Blume–Emery–Griffiths model on the honeycomb lattice, with J₁, J₂, J₄, K₁, h and D

The infinite honeycomb lattice consists of the integer points (x, y) with x − y not divisible by 3, with metric R² = x² + xy + y². Each site has a spin S = 0 or ±1, and H = Σ J SᵢSⱼ + Σ K Sᵢ²Sⱼ² + Σ D Sᵢ² − Σ h Sᵢ, counting each pair once, with couplings labelled by symmetry class.

class | R² | example | pairs per site
1 | 1 | (1,0) to (0,1) | 3/2
2 | 3 | (2,0) to (0,1) | 3
4 | 7 | (−2,0) to (0,1) | 3

Bound the ground-state energy per site, E₀, for (J₁, J₂, J₄, K₁, h, D) = (3, 1, 1, −1, 12, −1), (−10, 3, 1, −7, 5, 2), (20, 9, −3, 3, 63, 20) and (3, 1, −1, −1, 12, 4).

With spatial averages M = ⟨S⟩, Q = ⟨S²⟩, C = ⟨SᵢSⱼ⟩ and X = ⟨Sᵢ²Sⱼ²⟩, the energy per site is E = (3/2)J₁C₁ + 3J₂C₂ + 3J₄C₄ + (3/2)K₁X₁ − hM + DQ. An inequality that holds in every state of a small cluster can be averaged over all the cluster's symmetry images. That makes it a linear constraint on these moments in any configuration, periodic or not. Below, a, b, c, … are the values on a cluster's sites, in order, and brackets give the classes of their pairs. Each step adds a constraint that the last optimum violates, and minimizes E again. The steps were picked from a wider search, with the final certificate known.

For (3, 1, 1, −1, 12, −1), E = −12M − Q + (9/2)C₁ + 3C₂ + 3C₄ − (3/2)X₁. Term by term, E ≥ −25 at the moments (M, Q, C₁, C₂, C₄, X₁) = (1, 1, −1, −1, −1, 1).
On the pair a (1,0), b (0,1) [in class 1], the integer N = a+b has ⟨N⟩ = 2M and ⟨N²⟩ = 2Q + 2C₁, so (N−1)(N−2) ≥ 0 gives L₁ = 1 − 3M + Q + C₁ ≥ 0. It was −2 at the last optimum; now linear programming gives E ≥ −17 at (1/3, 1, −1, −1, −1, 1).
On (−2,0), (0,1) [in class 4], (a+b)(a+b−1) ≥ 0 gives L₂ = −M + Q + C₄ ≥ 0. It was −1/3; now E ≥ −16 at (1/3, 1, −1, −1, −2/3, 1).
On (2,0), (0,1) [in class 2], (a+b)(a+b−1) ≥ 0 gives L₃ = −M + Q + C₂ ≥ 0. It was −1/3; now E ≥ −15 at (1/3, 1, −1, −2/3, −2/3, 1).
On the sites of L₁, (a+b)(a+b−1) ≥ 0 gives L₄ = −M + Q + C₁ ≥ 0. It was −1/3; now E ≥ −55/4 at (1/2, 1, −1/2, −1/2, −1/2, 1).
On the sites of L₂, −a − b + ab ≥ −1 in all 3² states, so L₅ = 1 − 2M + C₄ ≥ 0. It was −1/2; now E ≥ −13 at (0, 1, −1, −1, −1, 1).
On the triangle a (1,0), b (2,0), c (0,1) [ab, ac in class 1; bc in 2], (a+b+c)(a+b+c−1) ≥ 0 gives L₆ = −3M + 3Q + 4C₁ + 2C₂ ≥ 0. It was −3; now E ≥ −119/11 at (7/11, 1, −1/11, −4/11, 3/11, 1).
On the sites of L₃, −a − b + ab ≥ −1 in all 3² states, so L₇ = 1 − 2M + C₂ ≥ 0. It was −7/11; now E ≥ −133/13 at (7/13, 1, −5/13, 1/13, 1/13, 1).
On the sites of L₁, −a − b + a² + b² + ab − a²b² ≥ 0 in all 3² states, so L₈ = −2M + 2Q + C₁ − X₁ ≥ 0. It was −6/13; now E ≥ −10 at (1/3, 1, −1/3, −1/3, −1/3, 1).
On the parallelogram a (1,0), b (2,0), c (−1,1), d (0,1) [ab, ad, cd in 1; ac, bd in 2; bc in 4], N = a+b+c+d has ⟨N⟩ = 4M and ⟨N²⟩ = 4Q + 6C₁ + 4C₂ + 2C₄, so (N−1)(N−2) ≥ 0 gives L₉ = 1 − 6M + 2Q + 3C₁ + 2C₂ + C₄ ≥ 0. It was −1; now E ≥ −17/2 at (1/2, 1, 0, 0, 0, 1).
The certificate is E + 17/2 = (3/2)L₅ + (3/2)L₉ + 4(1 − Q) + (3/2)(1 − X₁), in which no term is negative. From above, a search of periodic cells suggests S = −1 at (0,1), (2,1); otherwise S = +1, with periods (2,2), (−2,4) (8-site 2×2 cell). Per cell SᵢSⱼ sums to 0 over 12, 0 over 24 and 0 over 24 pairs, which matches the optimum, so E₀ = −17/2.
Relative to the ordering energy (a uniformly random configuration’s energy minus this one’s), −4/3 + 17/2 = 43/6, the gap went 230%, 119%, 105%, 91%, 73%, 63%, 32%, 24%, 21%, 0, and dropping one constraint reopens it to 13% (L₅) or 21% (L₉). For general couplings the multipliers are (12J₄ + h − 3J₁ − 6J₂)/6 on L₅, (3J₂ + h − 3J₁ − 6J₄)/3 on L₇, (h − 6J₂ − 6J₄)/2 on L₈, (3J₁ + 6J₂ + 6J₄ − h)/6 on L₉, (3J₁ − 12J₂ − 12J₄ + 2h − 3D)/3 on (1 − Q) and (6J₂ + 6J₄ − 3K₁ − h)/2 on (1 − X₁). Varying h alone, the proof holds for 12 ≤ h ≤ 15.

For (−10, 3, 1, −7, 5, 2), E = −5M + 2Q − 15C₁ + 9C₂ + 3C₄ − (21/2)X₁. With L₁ to L₉, E ≥ −71/2 at (0, 1, 1, −1, −1, 1).
On the sites of L₆, 2a² + b² + c² − 2ab − 2ac + 2bc − a²b² − a²c² ≥ 0 in all 3³ states, so L₁₀ = 2Q − 2C₁ + C₂ − X₁ ≥ 0. It was −2; now E ≥ −41/2 at (0, 1, 0, −1, −1, 1).
On the centred triangle a (1,−1), b (1,0), c (2,0), d (0,1), add these lines, whose means follow the arrows:
  2b − 2(a + c + d) → −4M
  3b² + a² + c² + d² → 6Q
  −2(ab + bc + bd) → −6C₁
  2(ac + ad + cd) → 6C₂
  −(a²b² + b²c² + b²d²) → −3X₁
Over 3⁴ states the least sum is −1, so L₁₁ = 1 − 4M + 6Q − 6C₁ + 6C₂ − 3X₁ ≥ 0. It was −2; now E ≥ −39/2 at (0, 1, 1/3, −1/3, −1, 1).
On a (0,−1), b (1,−1), c (−1,0), d (1,0), e (2,0), f (−1,1), g (0,1), k (0,2), add:
  6(b² + f²) + 4(a² + c² + d² + g²) + 2(e² + k²) → 32Q
  −2(bd + de + fg + gk) − 4(ab + ac + cf) → −20C₁
  5(af + bc) − (bg + df) − 2(dk + eg) → 4C₂
  4(ae + bk + ck + ef) → 16C₄
  −2(b²d² + d²e² + f²g² + g²k²) − 4(a²b² + c²f²) → −16X₁
  4ek − (ag + cd) − 2bf → 0, in a further class 3, with R² = 4
Over 3⁸ states the least sum is 0, so L₁₂ = 8Q − 5C₁ + C₂ + 4C₄ − 4X₁ ≥ 0. It was −2; now E ≥ −37/2 at (1/3, 1, 5/9, 1/9, −1/3, 1).
The certificate is E + 37/2 = L₅ + 4L₁₀ + (3/4)L₁₁ + (1/2)L₁₂ + (29/2)(1 − Q) + (9/4)(1 − X₁). Take S = −1 at (0,−1), (1,−1), (−1,0), (1,0), (−1,1), (0,1); otherwise S = +1, with periods (3,3), (−3,6) (18-site 3×3 cell). Per cell SᵢSⱼ sums to 15 over 27, 6 over 54 and −18 over 54 pairs, which matches the optimum, so E₀ = −37/2.
Relative to the ordering energy, −10/3 + 37/2 = 91/6, the gap went 112%, 13%, 6.6%, 0, and dropping one constraint reopens it to 6.6% (L₅), 13% (L₁₀), 8.2% (L₁₁) or 6.6% (L₁₂). As C₁ = 5/9 − (4/9)L₅ − (13/9)L₁₀ + (2/9)L₁₁ + (1/9)L₁₂ − (2/3)(1 − Q) + (1/3)(1 − X₁), any configuration within ε of E₀ has 5/9 − (4/9)ε ≤ C₁ ≤ 5/9 + (8/27)ε.

For (20, 9, −3, 3, 63, 20), E = −63M + 20Q + 30C₁ + 27C₂ − 9C₄ + (9/2)X₁. With L₁ to L₁₂, E ≥ −31 at (5/11, 1, −4/11, −1/11, 1, 0).
On the sites of L₆, −a − 2b − 2c − a² + ab + ac + 2bc + a²b² + a²c² ≥ −2 in all 3³ states, so L₁₃ = 2 − 5M − Q + 2C₁ + 2C₂ + 2X₁ ≥ 0. It was −24/11; now E ≥ −613/24 at (1/3, 2/3, −1/12, −1/3, 1, 7/12).
On (2,0), (0,1), (1,2) [all pairs in class 2], (a+b+c−1)(a+b+c−2) ≥ 0 gives L₁₄ = 2 − 9M + 3Q + 6C₂ ≥ 0. It was −1; now E ≥ −49/2 at (1/3, 1, −1/3, −1/3, 1, 1).
On the centred triangle a (1,−1), b (1,0), c (2,0), d (0,1) [ab, bc, bd in 1; ac, ad, cd in 2], N = a+b+c+d has ⟨N⟩ = 4M and ⟨N²⟩ = 4Q + 6C₁ + 6C₂, so (N−1)(N−2) ≥ 0 gives L₁₅ = 1 − 6M + 2Q + 3C₁ + 3C₂ ≥ 0. It was −1; now E ≥ −167/8 at (11/24, 3/8, 1/6, 1/6, 1, 0).
On (1,0), (a)(a−1) ≥ 0 gives L₁₆ = −M + Q ≥ 0. It was −1/12; now E ≥ −104/5 at (2/5, 2/5, 0, 1/5, 1, 0).
On a cluster of 8 sites, optimized weights (not listed), checked on all 3⁸ states, give L₁₇ = 8 − 40M + 16Q + 23C₁ + 16C₂ − 8C₄ + X₁ ≥ 0. It was −32/5; now E ≥ −57/4 at (1/2, 1/2, 1/6, 1/6, 1/3, 1/6).
The certificate is E + 57/4 = (27/16)L₁₃ + (13/16)L₁₄ + (1/4)L₁₅ + (3/4)L₁₆ + (9/8)L₁₇. Take S = +1 where 4x − y ≡ 1, 2, 4, 11 mod 12; otherwise S = 0 (8-site cell). Per cell SᵢSⱼ sums to 2 over 12, 4 over 24 and 8 over 24 pairs, which matches the optimum, so E₀ = −57/4.
Relative to the ordering energy, 46/3 + 57/4 = 355/12, the gap went 57%, 38%, 35%, 22%, 22%, 0, and dropping one constraint reopens it to 5.9% (L₁₃), 2.1% (L₁₄), 0.12% (L₁₅), 0.21% (L₁₆) or 22% (L₁₇). For general couplings the multipliers are (6h − 3J₁ − 18J₂ − 3J₄ − 15K₁ − 6D)/8 on L₈, (6h − 3J₁ − 18J₂ − 3K₁ − 6D)/16 on L₁₃, (2J₂ + 2h − 5J₁ − 8J₄ − 5K₁ − 2D)/16 on L₁₄, (3J₁ + 6J₂ + 12J₄ + 3K₁ − 2h + 2D)/4 on L₁₅, (9J₄ + 12K₁ − 2h + 6D)/4 on L₁₆ and −3J₄/8 on L₁₇. Varying h alone, the proof holds for 63 ≤ h ≤ 127/2.

For (3, 1, −1, −1, 12, 4), E = −12M + 4Q + (9/2)C₁ + 3C₂ − 3C₄ − (3/2)X₁. With L₁ to L₁₇, E ≥ −203/31 at (23/31, 1, 7/31, 15/31, 1, 23/31).
On the sites of L₁, −a² − b² + a²b² ≥ −1 in all 3² states, so L₁₈ = 1 − 2Q + X₁ ≥ 0. It was −8/31; now E ≥ −119/19 at (11/19, 1, 3/19, 3/19, 1, 1).
On (1,0), (3,1), (0,2) [ac in 2; ab, bc in 4], −ab + ac − bc ≥ −1 in all 3³ states, so L₁₉ = 1 + C₂ − 2C₄ ≥ 0. It was −16/19; now E ≥ −16/3 at (2/3, 2/3, 1/3, 1/3, 2/3, 1/3).
On a (0,−1), b (1,−1), c (−1,0), d (2,0), e (−1,1), f (2,1), g (0,2), k (1,2), add:
  −(a + c + f + k) → −4M
  a² + b² + c² + d² + e² + f² + g² + k² → 8Q
  2(ae + bc + dk + fg) → 8C₂
  −2(ad + bf + cg + ek) − 3(bg + de) → −14C₄
Over 3⁸ states the least sum is −2, so L₂₀ = 1 − 2M + 4Q + 4C₂ − 7C₄ ≥ 0. It was −1; now E ≥ −133/26 at (7/13, 23/26, 1/13, 1/13, 7/13, 10/13).
On a cluster of 8 sites, optimized weights (not listed), checked on all 3⁸ states, give L₂₁ = 49 − 110M + 48Q + 34C₁ + 53C₂ − 52C₄ − 18X₁ ≥ 0. It was −38/13; now E ≥ −76/15 at (11/15, 14/15, 7/15, 7/15, 11/15, 13/15).
The certificate is E + 76/15 = (19/20)L₇ + (59/15)L₈ + (41/15)L₁₈ + (11/30)L₁₉ + (1/5)L₂₀ + (1/60)L₂₁. Take S = +1 everywhere. Per cell SᵢSⱼ sums to 3 over 3, 6 over 6 and 6 over 6 pairs, and the moments are (1, 1, 1, 1, 1, 1), so −76/15 ≤ E₀ ≤ −5. The gap, (1/60)·4 = 1/15, comes from L₂₁ = 4. The search did not close it.
Relative to the ordering energy, 2 + 5 = 7, the gap went 22%, 18%, 4.8%, 1.6%, 0.95%, and dropping one constraint widens it to 2.1% (L₇), 15% (L₈), 10% (L₁₈), 1.3% (L₁₉), 2.4% (L₂₀) or 1.6% (L₂₁).

The searches whose results were kept took 2 s.